Ground-state energy of soft matter on a line with the double-Gaussian potential exp(−0.15r²) − 0.5 exp(−0.6r²)

Identical classical particles lie on a line at mean density 1, with the pair energy v(r) = exp(−0.15r²) − 0.5 exp(−0.6r²). They may coincide. Bound e₀, the infimum of the energy per particle e over all periodic configurations, with any cell and any number of particles in it.

Bounds are rounded outwards (lower ones down, upper ones up). Unless stated otherwise, gaps come from the printed bounds.

Poisson summation gives, for any smooth and rapidly falling radial h,
e = [ĥ(0) − h(0)]/2 + ½ Σ n (v − h)(r) + ½ Σ m ĥ(k),
where n is the mean number of partners at distance r, m ≥ 0 is the Bragg intensity at |k| > 0 (1 for each reciprocal vector of a lattice), and transforms use exp(−2πik·x). The first term is Cohn and Kumar's bound if h ≤ v and ĥ ≥ 0. Numerically v̂(0) = 3.4323, and v̂ dips to −0.34 at k = 0.24, so h = v isn't allowed. The evenly spaced crystal has its first Bragg shell at 1.000, and putting that at the dip would take (1.000/0.24) = 4.2 particles per site.

The best trial crystal from a wider scan, and four of its rivals, with each pair on a site costing v(0) = 0.5. Both v and e use the unrounded r, and e covers all shells, with the tail bounded.
crystal | per site | first three r (n) on other sites | v(r) | e, at most
evenly spaced | 4 | 4 (8), 8 (8), 12 (8) | 0.0907, 6.77×10⁻⁵, 4.2×10⁻¹⁰ | 1.11301
evenly spaced | 5 | 5 (10), 10 (10), 15 (10) | 0.0235, 3.06×10⁻⁷, <10⁻¹² | 1.1176
evenly spaced | 6 | 6 (12), 12 (12), 18 (12) | 0.00452, 4.2×10⁻¹⁰, <10⁻¹² | 1.278
evenly spaced | 3 | 3 (6), 6 (6), 9 (6) | 0.257, 0.00452, 5.29×10⁻⁶ | 1.285
evenly spaced | 2 | 2 (4), 4 (4), 6 (4) | 0.503, 0.0907, 0.00452 | 1.448
Thick alternating slabs of two crystals do better: evenly spaced with 5 per site (volume 0.93 per particle, e ≤ 1.19517) and evenly spaced with 4 per site (volume 1.06 per particle, e ≤ 1.01977). The lever rule gives them 6/13 and 7/13 of the particles, so e₀ ≤ 1.10073.

A certificate of degree 3. With x = 0.05πr² and y = πk²/0.05, the transform takes x, x², x³ times e⁻ˣ to 0.5 − y, 0.75 − 3y + y², 1.875 − 11.25y + 7.5y² − y³ times 0.05^(−1/2) e⁻ʸ. So
h = (0.4999 + 0.1503x + 0.08502x² − 0.02129x³) e⁻ˣ has
ĥ = 0.05^(−1/2) (0.59889625 − 0.1658475y − 0.074655y² + 0.02129y³) e⁻ʸ.
Interval arithmetic proves h ≤ v and ĥ ≥ 0. It's nearly tight at r = 0 (v = 0.5000, h = 0.4999), r = 4.48 (v = 0.04926, h = 0.04922) and k = 0.22 (ĥ = 0.00062). With ĥ(0) = 2.6783 it gives e₀ ≥ 1.089.

Higher degrees, verified in the same way, with the best of five widths. Gaps are relative to the correlation energy, 0.6155, by which the upper bound undercuts the 1.7162 of uncorrelated particles. The shells (uncertified) are the first with a weight over 0.001 in the relaxed optimum, the cheapest n, m ≥ 0 that obey Poisson's formula to that degree. No configuration need have them.
degree | x/πr² | r (n) | k (m) | lower bound | gap | seconds (for that width)
3 | 0.05 | 0 (3.47), 4.478 (9.03) | 0.224 (2.02) | 1.0897 | 1.8% | 0.04
7 | 0.05 | 0 (3.47), 4.467 (8.93), 8.935 (8.94) | 0.224 (2), 0.448 (2) | 1.0906 | 1.6% | 0.06
15 | 0.1 | 0 (3.47), 4.467 (8.93), 8.935 (8.93) | 0.224 (2), 0.448 (2) | 1.0906 | 1.6% | 0.1
Degrees 27 and 41 gave no better verified bound. So 1.0906 ≤ e₀ ≤ 1.10073.

The gap, from unrounded values, shell by shell in the best trial state (within a slab, m is multiplied by its density):
crystal, per site | shell | n or m | share of gap
evenly spaced, 5 | r = 0 | 4 | under 0.1%
evenly spaced, 5 | r = 4.65 | 10 | 0.5%
evenly spaced, 5 | k = 0.215 | 2.15 | 4.7%
evenly spaced, 5 | k = 0.43 | 2.15 | 8.8%
evenly spaced, 4 | r = 0 | 3 | under 0.1%
evenly spaced, 4 | r = 4.24 | 8 | 5.2%
evenly spaced, 4 | k = 0.236 | 1.89 | 4.0%
evenly spaced, 4 | k = 0.472 | 1.89 | 14.9%
The density difference between the slabs, which is intensity near k = 0, supplies 57.0%. Farther shells supply 4.9%.

The last h also proves e₀ ≥ 1.3406ρ − 0.25 at every density ρ. If no two particles are closer than r₀, h ≤ v is only needed beyond it, and degree 41 gives e ≥ 1.09166 for r₀ = 0.05, e ≥ 1.09457 for r₀ = 0.1 and e ≥ 1.10638 for r₀ = 0.2. So no configuration that keeps all particles 0.2 apart can reach e₀.

The relaxed optimum ignores that particles are indivisible. Its shells, unrounded, give the count X in a random interval of length 4.5 the variance 0.147, but an integer with that mean has at least 0.25. Averaging (X − 4)(X − 5) ≥ 0 gives Yamada's condition Σ n γ(r) ≥ 16, where γ is the overlap of two such windows, which ends at r = 4.5. So h + λγ ≤ v adds 8λ to the bound. With λ ≈ 0.0023 and a new h of degree 15, 1.09075 ≤ e₀ ≤ 1.10073, which closes 1.5% of the gap. The first shells move to r (n) = 0 (3.44), 4.443 (8.89), 8.883 (8.89).